Lower bounds from smaller clusters, for charges (−1, −1, +3, −1) of masses (3, 1.5, 1, 1) in a plane

Four point charges move in a continuous plane, with H = Σ pᵢ²/2mᵢ + Σᵢ<ⱼ qᵢqⱼ/rᵢⱼ and ħ = 1. Particles 1 to 4 have charges −1, −1, +3, −1 and masses 3, 1.5, 1, 1. E is the bottom of the spectrum, at zero total momentum. Labels such as 13 name groups of particles. Bound E by splitting H.

Bounds are rounded outwards (lower ones down, upper ones up), with each ν in the sums over pairs rounded down. Gaps, and percentages of them, come from the printed numbers.

If H is split into pieces, E is at least the sum of their ground energies. An attraction −g/r with kinetic energy νk²/2, where the momentum k is conjugate to the separation, has the ground energy −2g²/ν. An isolated pair has ν = 1/mᵢ + 1/mⱼ:
attracting pairs | g | ν | energy alone
13 | 3 | 4/3 | −13.5
23 | 3 | 5/3 | −10.8
34 | 3 | 2 | −9

Drop the repulsions (12, 14, 24) and divide each particle's kinetic energy equally among its attractions. Rounded down, the pairs get ν₁₃ = 2/3; ν₂₃ = 1; ν₃₄ = 4/3, so E ≥ −2[9/(2/3) + 9/1 + 9/(4/3)] = −58.500. Better, particle 3 gives 0.67 to 13 and 0.33 to 23. Then ν₁₃ = 1.003; ν₂₃ = 0.9966; ν₃₄ = 1, and E ≥ −2[9/1.003 + 9/0.9966 + 9/1] ≥ −54.008.

At zero total momentum p₁ can be eliminated, and any combination Σcₙpₙ with cⱼ − cᵢ = 1 (and c₁ = 0) is conjugate to the separation of i and j. A semidefinite program picks
k₁₃ = 0.551p₂ + p₃ + 0.543p₄, ν₁₃ = 1.127
k₂₃ = −0.694p₂ + 0.306p₃ − 0.001p₄, ν₂₃ = 1.364
k₃₄ = −0.004p₂ − 0.218p₃ + 0.782p₄, ν₃₄ = 1.634
To three decimals, Σνk² is 0.999p₂² + 1.332p₃² + 1.332p₄² + 0.665p₂·p₃ + 0.666p₂·p₄ + 0.666p₃·p₄, and twice the kinetic energy is p₂² + 1.333p₃² + 1.333p₄² + 0.667p₂·p₃ + 0.667p₂·p₄ + 0.667p₃·p₄. Unrounded, the latter minus the former is positive semidefinite. So E ≥ −2[9/1.127 + 9/1.364 + 9/1.634] ≥ −40.184.

A triple can also keep part of a repulsion. Each takes a positive part of the kinetic form, which fixes its three ν (rounded here, with their shares of the isolated values; the rest of each is spent in triples that lack that pair). Its energy is at least inf (hφ)/φ for its Hamiltonian h and any φ > 0 (Barta). Here log φ is a polynomial of 255 terms in compactified distances, and Bernstein expansions verify the infimum. With optimized shares:
123: potential −1.77/r₁₃ − 1.77/r₂₃ + 1/r₁₂, with ν₁₃ = 0.7722 (58%), ν₂₃ = 0.9513 (57%), ν₁₂ = 0.4031 (40%). Its pair 13 alone would have −8.114, and the triple is above −11.2989.
134: potential −1.23/r₁₃ − 1.65/r₃₄ + 1/r₁₄, with ν₁₃ = 0.5216 (39%), ν₃₄ = 1.0487 (52%), ν₁₄ = 0.4913 (37%). Its pair 13 alone would have −5.801, and the triple is above −7.7358.
234: potential −1.23/r₂₃ − 1.35/r₃₄ + 1/r₂₄, with ν₂₃ = 0.6447 (39%), ν₃₄ = 0.8260 (41%), ν₂₄ = 0.5341 (32%). Its pair 23 alone would have −4.693, and the triple is above −5.9315.
So E ≥ −11.2989 − 7.7358 − 5.9315 ≥ −24.967.

From above, 200 correlated Gaussians give E ≤ −23.957, in ball arithmetic. Relative to that energy:
pieces | E ≥ | gap | seconds
pairs, equal shares | −58.500 | 144% | –
pairs, tuned shares | −54.008 | 125% | –
pairs, mixed momenta | −40.184 | 68% | 0.05
triples | −24.967 | 4.2% | 170
Thus −24.967 ≤ E ≤ −23.957, from the row for triples. Triples close 94% of the gap that pairs leave.

The rest is uncertified. The triples' own trial energies add up to −24.748, so up to about 22% of their gap comes from bounding them, and the rest from the splitting. With the repulsions dropped, the best triples would give about −39.1. In the Gaussian state the repulsion is 4.54 (12), 3.54 (14) and 3.02 (24), or 68% of the pairs' gap of 16.227. Each triple's mean in that state exceeds its bound. The last column is the loss, relative to |E|, of the best splitting without that triple and its copies.
triple | mean | excess, over all copies | loss without it
123 | −10.9681 | 0.3308 | 23%
134 | −7.3954 | 0.3404 | 18%
234 | −5.5939 | 0.3376 | 14%

The relaxations' optimal ⟨1/r⟩, beside the Gaussian state's:
pairs | coupling | pairs' optimum | triples' optimum | Gaussians
12 | +1 | dropped | 4.3 | 4.54
13 | −3 | 10.6 | 8.6 | 8.67
14 | +1 | dropped | 3.3 | 3.54
23 | −3 | 8.80 | 6.4 | 6.39
24 | +1 | dropped | 2.7 | 3.02
34 | −3 | 7.34 | 4.9 | 4.62